Bounds on the charge gap of a C₁₄H₁₄ non-Kekulé diradical with one hexagon in the Hubbard model

The molecule is C₁₄H₁₄, with the SMILES [CH2]C(=C)C=Cc1ccc(C([CH2])=C)cc1. Its 14 carbons, numbered in that order, have one π orbital each, and the 14 bonds are 1–2–3, 4–5–…–11, 13–14, 2–4, 6–14, 9–13 and 10–12. The Hamiltonian is H = −t Σ hᵢⱼ + U Σ nᵢ↑nᵢ↓, where hᵢⱼ = Σσ (c†ᵢσ cⱼσ + h.c.) hops along a bond. Here t = 1 and U = 6, so energies are in units of t.

E(N) is the lowest energy of this finite lattice model with N π electrons and any spin. We bound Δ = E(15) + E(13) − 2E(14), the model's ionization energy less its electron affinity.

Bounds are rounded outwards (lower ones down, upper ones up). Differences and percentages come from the printed numbers.

The Hückel levels are ±2.2616, ±1.9319, ±1.6571, ±1.0673, ±1, ±0.5176 and 0 (twice), so 14 free electrons leave an open shell, with two in the two orbitals at 0. The graph is bipartite, so particle–hole symmetry gives E(15) = E(13) + 6.

energy | N = 13 | N = 14 | N = 15 | second difference
free electrons | −16.8710 | −16.8710 | −16.8710 | 0.0000
least interaction energy | 0 | 0 | 6 | 6
best determinant found (upper bounds) | −5.464 | −4.503 | 0.536 | 4.078
matrix-product state (upper bounds) | −7.202 | −5.718 | −1.202 | 3.032

To prove Δ > 0, lower bounds on E(13) and E(15) must add up to more than 2×(−5.718) = −11.436. For each N we minimize ⟨H⟩ over moments for which ⟨A†B⟩ is a positive semidefinite matrix and ⟨A†(Σnᵢ − N)⟩ = 0, averaging over the eight permutations of the atoms that preserve H, and verify the dual solution in interval arithmetic. For N = 13 and 15 every multiplet has a member with total Sᶻ = ½, so that is fixed too. Rung 0 draws A and B from 1, cᵢσ, nᵢ, nᵢ↑nᵢ↓, cᵢ↑cᵢ↓ and the spins Sᵢ, and each later rung adds a family, all together with adjoints, spin-rotated images and i ↔ j.

rung | added | most moments | seconds | E(13) ≥ | E(14) ≥ | E(15) ≥ | Δ ≥ | Δ ≤
0 | – | 668 | 1.3 | −16.872 | −16.872 | −10.872 | −16.308 | 25.340
1 | nᵢ↓cᵢ↑ on the 14 atoms | 960 | 1.6 | −9.183 | −7.251 | −3.183 | −0.930 | 6.098
2 | Sᶻᵢcⱼ↑ + S⁻ᵢcⱼ↓ on the 14 bonds | 1954 | 8.3 | −8.274 | −6.425 | −2.274 | 0.888 | 4.446
3 | Sᶻᵢcₖ↑ + S⁻ᵢcₖ↓ on the 18 pairs i, k two bonds apart | 3952 | 50 | −7.973 | −6.031 | −1.973 | 1.490 | 3.658

Rung 2 is the first to prove Δ > 0. By the last, 14 electrons are favoured over both 13 and 15 for every chemical potential between −5.718 + 7.973 = 2.255 and −1.973 + 5.718 = 3.745. Rung 3 shows that the determinants' 4.078 is too high. The last brackets on the three energies are 0.771, 0.313 and 0.771 wide, which makes that on Δ 2.168 wide, or 72% of the trial states' |Δ|.

Rung 2 gives these bounds when it is told less about the sector.

rung 2 with | E(13) ≥ | E(14) ≥ | E(15) ≥ | Δ ≥ | Δ ≤
no condition on Sᶻ | −8.297 | −6.425 | −2.297 | 0.842 | 4.446
only ⟨Σnᵢ⟩ = N | −8.297 | −6.425 | −2.297 | 0.842 | 4.446

These are some of the last rung's uncertified moments, with the symmetry-averaged trial states' in brackets.

moment | N = 13 | N = 14 | N = 15
⟨n₁⟩ | 0.958 (0.985) | 1.000 (1.000) | 1.042 (1.015)
⟨n₂⟩ | 0.926 (0.962) | 1.000 (1.000) | 1.074 (1.038)
⟨n₄⟩ | 0.925 (0.921) | 1.000 (1.000) | 1.075 (1.079)
⟨n₅⟩ | 0.920 (0.893) | 1.000 (1.000) | 1.080 (1.107)
⟨n₆⟩ | 0.893 (0.852) | 1.000 (1.000) | 1.107 (1.148)
⟨n₇⟩ | 0.922 (0.908) | 1.000 (1.000) | 1.078 (1.092)
⟨n₈⟩ | 0.924 (0.916) | 1.000 (1.000) | 1.076 (1.084)
Σ⟨nᵢ↑nᵢ↓⟩ | 0.619 (0.674) | 0.813 (0.800) | 1.619 (1.674)

For other values of U rung 2 gives:

U | E(13) | E(14) | E(15) | Δ ≥ | trial Δ | Δ ≤
1 | [−14.299, −14.127] | [−14.004, −13.379] | [−13.299, −13.127] | −0.840 | −0.496 | 0.754
2 | [−12.359, −11.889] | [−11.693, −11.391] | [−10.359, −9.886] | 0.064 | 1.007 | 1.611
4 | [−9.810, −8.945] | [−8.438, −7.826] | [−5.810, −4.945] | 0.032 | 1.762 | 2.986
8 | [−7.271, −6.120] | [−5.122, −4.448] | [0.729, 1.880] | 2.354 | 4.656 | 6.004
16 | [−5.401, −4.260] | [−2.745, −2.313] | [10.599, 11.740] | 9.824 | 12.106 | 12.970